22 spin-polarized fermions on Haldane's sphere at 2l = 42 with dipolar repulsion

N = 22 spin-polarized fermions share the 43 orbitals of one Landau level on a sphere, a finite shell with l = 21. That is the value 2l = 2 N − 2 of the composite-fermion liquid ν = 1/2 state. With n_m the number of pairs of angular momentum 2l − m (m odd), and Haldane's pseudopotentials V_m as coefficients,
H = 2.3467 n₁ + 0.3042 n₃ + 0.1381 n₅ + 0.0845 n₇ + 0.0595 n₉ + 0.0455 n₁₁ + 0.0367 n₁₃ + 0.0308 n₁₅ + 0.0266 n₁₇ + 0.0234 n₁₉ + 0.0211 n₂₁ + 0.0193 n₂₃ + 0.0178 n₂₅ + 0.0167 n₂₇ + 0.0158 n₂₉ + 0.0151 n₃₁ + 0.0145 n₃₃ + 0.0141 n₃₅ + 0.0138 n₃₇ + 0.0136 n₃₉ + 0.0135 n₄₁.
These are the rounded values for 10/r³ in the n = 0 Landau level, with r the chord in magnetic lengths ℓ and radius √21. There is no neutralizing background. Bound the ground-state energy E.

Bounds are rounded outwards (lower ones down, upper ones up), and the certificate's constant down. Gaps come from the printed numbers.

The 21 numbers n_m ≥ 0 sum to 231. Spread evenly over the pair states they give 64.64, the mean energy of all 1.1×10¹² states. The occupations 1000111111000000011111111000000001111110001 of the L_z orbitals give E ≤ 49.31. An unrestricted determinant (0.9 s) gives E ≤ 47.05. Gaps to the best upper bound are given as shares of the 17.59 gained below that mean.

Minimizing ⟨H⟩ over mean n_m, under conditions that every state obeys, bounds E from below. The rank-k density multipole has the square G_k = 22 + 2 Σ R_k(m) n_m ≥ 0, where the 6j symbol in R_k(m) = 43(−1)^m{21 21 42−m; 21 21 k} makes it a polynomial in x = (42 − m)(43 − m)/924 − 1: R₁ = x, R₂ = (924 x² + x − 308)/615. The 21 holes form h_m = n_m − (1/43) w_m ≥ 0 pairs in a channel of w_m states, so n₁ ≥ 83/43, n₃ ≥ 79/43, n₅ ≥ 75/43 and so on.
With G₁ alone, the minimum 8.64 has n₁₁ ≈ 18.93 and n₁₃ ≈ 212.07, where R₁ ≈ 0.074, −0.058 and G₁ = 0. Dually, with rounded multipliers, every V_m ≥ 0.0405 + 0.0666 R₁, and Σ R_k n_m ≥ −11, so E ≥ 231·0.0405 − 11·0.0666 ≥ 8.62.
With G₁ and G₂ alone, the minimum 12.55 has n₇ ≈ 57.43, n₉ ≈ 116.58 and n₄₁ ≈ 56.99, where R₂ ≈ −0.302, −0.431, 0.994 and G₁ = G₂ = 0. Dually, again with rounded multipliers, every V_m ≥ 0.0626 + 0.1123 R₁ + 0.0633 R₂, so E ≥ 231·0.0626 − 11·0.1756 ≥ 12.52.
With G₁, …, G₃ alone, the minimum 16.97 has n₅ ≈ 90.51, n₇ ≈ 27.63, n₂₃ ≈ 90.13 and n₂₅ ≈ 22.73, where R₃ ≈ −0.429, −0.428, 0.375, 0.257 and G₁ = G₂ = G₃ = 0.
With G₁, …, G₄ alone, the minimum 20.81 has n₃ ≈ 29.13, n₅ ≈ 63.54, n₁₇ ≈ 57.41, n₁₉ ≈ 56.41 and n₄₁ ≈ 24.52, where R₄ ≈ −0.423, −0.331, 0.084, −0.114, 0.978 and G₁ = G₂ = G₃ = G₄ = 0.
Each row gives the bound, and the multipole that its minimum violates most, both from unrounded n_m.
conditions | E ≥ | gap | worst multipole | time
G_k, k ≤ 1 | 8.64 | 218% | G₂ = −207 | 1 ms
G_k, k ≤ 2 | 12.55 | 196% | G₃ = −210 | 1 ms
G_k, k ≤ 3 | 16.97 | 171% | G₄ = −132 | 3 ms
G_k, k ≤ 4 | 20.81 | 149% | G₅ = −115 | 4 ms
G_k, k ≤ 5 | 22.82 | 138% | G₆ = −69 | 5 ms
G_k, k ≤ 6 | 23.45 | 134% | G₁₅ = −74 | 6 ms
G_k, k ≤ 8 | 24.91 | 126% | G₂₇ = −48 | 9 ms
G_k, k ≤ 10 | 24.91 | 126% | G₂₇ = −46 | 10 ms
G_k, k ≤ 12 | 25.03 | 125% | G₂₇ = −34 | 10 ms
G_k, k ≤ 16 | 27.13 | 113% | G₁₇ = −45 | 40 ms
G_k, k ≤ 20 | 28.56 | 105% | G₂₈ = −21 | 70 ms
G_k, k ≤ 28 | 28.61 | 105% | G₃₂ = −4.6 | 0.2 s
G_k, k ≤ 42 | 28.64 | 105% | all ≥ 0 | 0.2 s
all G_k, holes | 28.67 | 104% | all ≥ 0 | 0.4 s

A rounded certificate for the full linear program subtracts
0.5289 G₁ + 0.6376 G₂ + 0.5657 G₃ + 0.3878 G₄ + 0.196 G₅ + 0.059 G₆ + 0.0083 G₁₂ + 0.0576 G₁₃ + 0.1278 G₁₄ + 0.1842 G₁₅ + 0.1928 G₁₆ + 0.1602 G₁₇ + 0.0973 G₁₈ + 0.0247 G₁₉ + 0.0052 G₂₈ + 0.0057 G₃₂ + 0.0023 G₃₈ + 0.0179 h₁₉ + 0.012 h₃₁ + 0.0107 h₃₃
from H, leaving the constant −71.27349 and pair energies ≥ 0.43239. So E ≥ 231·0.43239 − 71.27349 ≥ 28.60. The best trial state's excess of 18.45 over that sits, by unrounded values, in G₄ (16%), G₃ (15%), G₅ (10%), G₂ (10%), G₁₅ (9%) and G₁₆ (8%), with the other 32% in smaller terms. The unrounded certificate, which isn't printed, proves the stronger 28.67.

For cubic O, O†O + OO† has no three-body part, so it constrains the n_m too. Its positivity for O = a†a†a† (T1: 59 blocks up to 7×7, 0.2 s) gives 34.33 (gap 72%). Adding O = a†a†a (T2: 63 blocks up to 21×21, 0.6 s) gives 38.50 (gap 49%). In all, 38.50 ≤ E ≤ 47.05, with the lower bound from the run with T2, whose own certificate isn't printed.

The mean n_m for m ≤ 19 at each optimum, and the structure factor from all the unrounded n_m (uncertified):
m | x | spread evenly | linear program | + T1, T2 | best trial
1 | 0.86 | 21.23 | 3.16 | 8.60 | 12.98
3 | 0.69 | 20.21 | 45.94 | 32.72 | 25.94
5 | 0.52 | 19.19 | 14.31 | 19.13 | 20.46
7 | 0.36 | 18.16 | 2.78 | 12.35 | 14.42
9 | 0.21 | 17.14 | 19.84 | 15.65 | 15.95
11 | 0.07 | 16.12 | 18.51 | 20.30 | 18.81
13 | −0.06 | 15.09 | 30.19 | 18.07 | 18.28
15 | −0.18 | 14.07 | 12.05 | 14.98 | 14.95
17 | −0.30 | 13.05 | 11.04 | 11.39 | 11.49
19 | −0.40 | 12.02 | 1.09 | 10.30 | 9.99
G_k/22 for k = 1, …, 12, linear program: 0, 0, 0, 0, 0, 0, 0.50, 4.17, 1.22, 1.22, 1.09, 0.
+ T1, T2: 0.00, 0.03, 0.08, 0.16, 0.26, 0.45, 1.05, 1.95, 1.25, 0.88, 0.66, 0.50.
Best trial: 0.05, 0.13, 0.23, 0.34, 0.44, 0.54, 0.74, 1.60, 0.73, 0.69, 0.62, 0.56.

Adding ⟨H⟩ ≤ 47.05 and extremizing each quantity proves that every ground state has 8.59 ≤ ⟨n₁⟩ ≤ 13.59, 17.61 ≤ ⟨n₃⟩ ≤ 33.82, 4.23 ≤ ⟨G₈⟩ ≤ 61.54 and G₁ ≤ 17.8. As L(L + 1) = 462 G₁, its angular momentum is L ≤ 90, out of a possible 231.